Anisotropic Rabi model with a Stark term: lowest level of a sector

A doublet (σz = ±1, σ₊ = σ₋† = |↑⟩⟨↓|) couples to an untruncated oscillator a. In units of a's quantum,
H = a†a + 0.5σz − 0.5σz a†a + 1.5(aσ₊ + a†σ₋) + (a†σ₊ + aσ₋).
Enclose the lowest energy E among the states that H connects to |0,↓⟩ (no quanta).

Bounds, which may include a small safety margin, are rounded outwards (lower ones down, upper ones up). Gaps, misses and percentage errors come from the printed numbers.

aσ₊ annihilates |0,↓⟩, and a†σ₊ and a†σ₋ alternately generate |0,↓⟩, |1,↑⟩, |2,↓⟩, |3,↑⟩, |4,↓⟩, …. In this chain d(n) = ⟨n|H|n⟩ and β(n) = ⟨n−1|H|n⟩², counting sites from 0.
|2j,↓⟩: d(2j) = 2j − 0.5 + 0.5(2j) = 3j − 0.5, β(2j) = 2.25(2j).
|2j+1,↑⟩: d(2j+1) = (2j+1) + 0.5 − 0.5(2j+1) = j + 1, β(2j+1) = 2j+1.
Thus d = −0.5, 1, 2.5, 2, 5.5, 3, 8.5, 4, … and β = 0, 1, 4.5, 3, 9, 5, 13.5, 7, ….

For any weight q > 0, a link can lower the energy by at most qψ(n)² + (β/q)ψ(n−1)², by a completed square. So H ≥ diag R, with R(n) = d(n) − q(n) − β(n+1)/q(n+1) and q(0) = 0. The weights q(2j) = 2j and q(2j+1) = 0.5(2j+1) give
R(2j) = 3j − 0.5 − 2j − 2 = j − 2.5,
R(2j+1) = j + 1 − 0.5(2j+1) − 2.25 = −1.75.
So R = −2.5, −1.75, −1.5, −1.75, −0.5, … and E ≥ R(0) = −2.5.

Now keep sites 0 to 9 exact. For the tail, q(2j) = 1.25(2j) and q(2j+1) = 0.4(2j+1) give
R(2j) = 3j − 0.5 − 1.25(2j) − 2.5 = 0.5j − 3,
R(2j+1) = j + 1 − 0.4(2j+1) − 1.8 = 0.2j − 1.2.
Beyond site 9, R(n) ≥ R(10) = −0.5 ≥ x = −1.623, so there the pivots of H − x, eliminated inwards by p(n) = d(n) − x − β(n+1)/p(n+1), are at least q(n). From q(10) = 12.5, rounding down:
p(9): 6.623 − 22.5/12.5 → 4.823
p(8): 13.123 − 9/4.823 → 11.256
p(7): 5.623 − 18/11.256 → 4.023
p(6): 10.123 − 7/4.023 → 8.383
p(5): 4.623 − 13.5/8.383 → 3.012
p(4): 7.123 − 5/3.012 → 5.462
p(3): 3.623 − 9/5.462 → 1.975
p(2): 4.123 − 3/1.975 → 2.604
p(1): 2.623 − 4.5/2.604 → 0.894
p(0): 1.123 − 1/0.894 → 0.004
All are positive, so E ≥ −1.623. The state ψ = (45, −50, 41, −36, 20, −15, 6, −4, 1, −1) has Σψ² = 8181 and Σdψ² = −1012.5 + 2500 + 4202.5 + 2592 + 2200 + 675 + 306 + 64 + 11.5 + 5 = 11543.5, and the links subtract 2(2250√1 + 2050√4.5 + 1476√3 + 720√9 + 300√5 + 90√13.5 + 24√7 + 4√18 + 1√9) ≥ 24800.3, so ⟨H⟩ ≤ (11543.5 − 24800.3)/8181 ≤ −1.62.

The coupling lowers the level by S = d(0) − E ≈ 1.12. Each row is a separate certificate, whose pivots keep more digits than the worked ones.
last site kept | lower (pivots) | upper (chain cut there) | gap/S | time
1 | −2.50 (tail) | −0.99 | 1.3 | 4 ms
3 | −2.00 (tail) | −1.47 | 0.47 | 4 ms
5 | −1.628 | −1.597 | 0.028 | 3 ms
8 | −1.62175 | −1.62106 | 6.2e-4 | 3 ms
11 | −1.6215023 | −1.6214970 | 4.7e-6 | 4 ms
14 | −1.621501335 | −1.621501319 | 1.4e-8 | 4 ms
(tail): set by the least R further out.

The bound −2.5 misses by 78% of S, of which 78% is ⟨R⟩ − R(0) and 22% the dropped squares. Uncertified, ⟨a†a⟩ ≈ 1.57 and ⟨σz⟩ ≈ −0.008.

Second-order perturbation theory about site 0 gives −0.5 − 1/1.5 ≈ −1.167, which is too high by 41% of S. Fourth order adds (1/1.5²)(1/1.5 − 4.5/3) ≈ −0.370, and the sum, −1.537, is too high by 7.5% of S. Without the odd links (rotating-wave approximation) the lowest level is the unpaired |0,↓⟩, at −0.5, which is too high by 100% of S.

With the couplings scaled by λ, new round weights, and the miss and S taken from each row's upper bound:
λ | bound from the least R | E | its miss/S
0.25 | −0.6250 | [−0.5432, −0.5431] | 190%
0.5 | −1.000 | [−0.693, −0.692] | 160%
1.5 | −5.00 | [−3.66, −3.65] | 43%
2 | −8.50 | [−6.58, −6.57] | 32%
3 | −18.50 | [−14.95, −14.94] | 25%